Particular solutions in a convex hexagon

The vertices are A(2, 0), B(3, 0), C(4, 3), D(1, 4), E(0, 2) and F(0, 1), anticlockwise. Enclose the lowest eigenvalues of the continuum −∇² with hard walls.

Bounds are rounded outwards (lower ones down, upper ones up), and the relative error ε is rounded up.

In polar coordinates about a corner, with θ = 0 on the next side and continuous across the polygon, write [ν] = J_ν(1.32r) sin νθ. If ν is a multiple of 180°/angle, this vanishes on both adjacent sides. The sum u of the terms below solves −∇²u = 1.32²u exactly, and is fitted to be small on the walls. Every fit starts from an accurate finite-element estimate of the level.

corner | angle | terms | r, θ at (1.8, 2) | value there
A | 153.43° | 0.91[1.173] − 0.09[2.346] − 0.45[3.519] − 7.14[4.693] | 2.010, 95.7° | 0.195
B | 108.43° | 3.05[1.660] + 0.8[3.320] | 2.332, 49.4° | 1.516
C | 90° | −2.42[2] − 2.55[4] | 2.417, 42.9° | −1.227
D | 98.13° | −2.03[1.834] − 2.33[3.669] | 2.154, 48.4° | −1.027
E | 153.43° | 0.79[1.173] − 0.1[2.346] − 4.75[3.519] | 1.800, 90.0° | 0.791
F | 116.57° | 2.05[1.544] − 7.45[3.088] + 1.1[4.633] | 2.059, 55.6° | 0.748

side | u at its midpoint, corner by corner | proved bound on its size along the side
AB | 0.3023 + 0.3308 − 0.0540 − 0.5720 = 0.0071 | 0.0096
BC | 0.4444 + 0.7911 + 1.7103 − 2.9348 = 0.0110 | 0.012
CD | −0.7747 + 0.3622 − 1.3998 + 1.8136 = 0.0013 | 0.015
DE | 0.0086 − 0.5270 − 1.1431 + 1.6612 = −0.0003 | 0.012
EF | 0.4811 − 0.1244 − 0.0333 − 0.3215 = 0.0019 | 0.0063
FA | 0.5027 + 0.8230 − 1.0894 − 0.2280 = 0.0083 | 0.0092

On the disc of radius 1.6 about (1.8, 2), the angular mean of u is 0.996 J₀(1.32r), whose square integrates to 0.996²π×1.6²(J₀² + J₁²), with J₀ = 0.160 and J₁ = 0.567 at the rim. So ‖u‖ ≥ 1.66. Then ε = (wall maximum)√area/‖u‖ ≤ 0.015√11/1.66 ≤ 0.030, and Moler–Payne puts a level between 1.32²/(1 ± ε), in [1.69, 1.80]. It is λ₁, since finite elements prove λ₂ ≥ 4.33. Longer sums, with the wavenumber refitted, give:

terms | relative error ε | lower | upper | time
24 | 0.00064 | 1.7520 | 1.7544 | 0.2 s
32 | 2.6×10⁻⁵ | 1.753163 | 1.753255 | 0.2 s
40 | 9.8×10⁻⁶ | 1.753191 | 1.753227 | 0.4 s
48 | 4.6×10⁻⁷ | 1.7532080 | 1.7532097 | 0.5 s

With one corner left out and all 40 terms placed at the others, ε is 0.011 without A (ν = 1.173), 0.011 without E (ν = 1.173), 0.0040 without F (ν = 1.544), 0.0026 without B (ν = 1.660), 0.0012 without D (ν = 1.834) and 3.2×10⁻⁵ without C (ν = 2).

Higher levels are enclosed in the same way, and numbered by finite-element bounds on their neighbours.

level | the one before ≤ | the next ≥ | ε, 48 terms | enclosure
2 | 1.76 | 4.38 | 1.7×10⁻⁶ | 4.370000 to 4.370016
3 | 4.38 | 7.06 | 1.5×10⁻⁶ | 4.419246 to 4.419261
4 | 4.42 | 8.50 | 2.6×10⁻⁶ | 7.161132 to 7.161170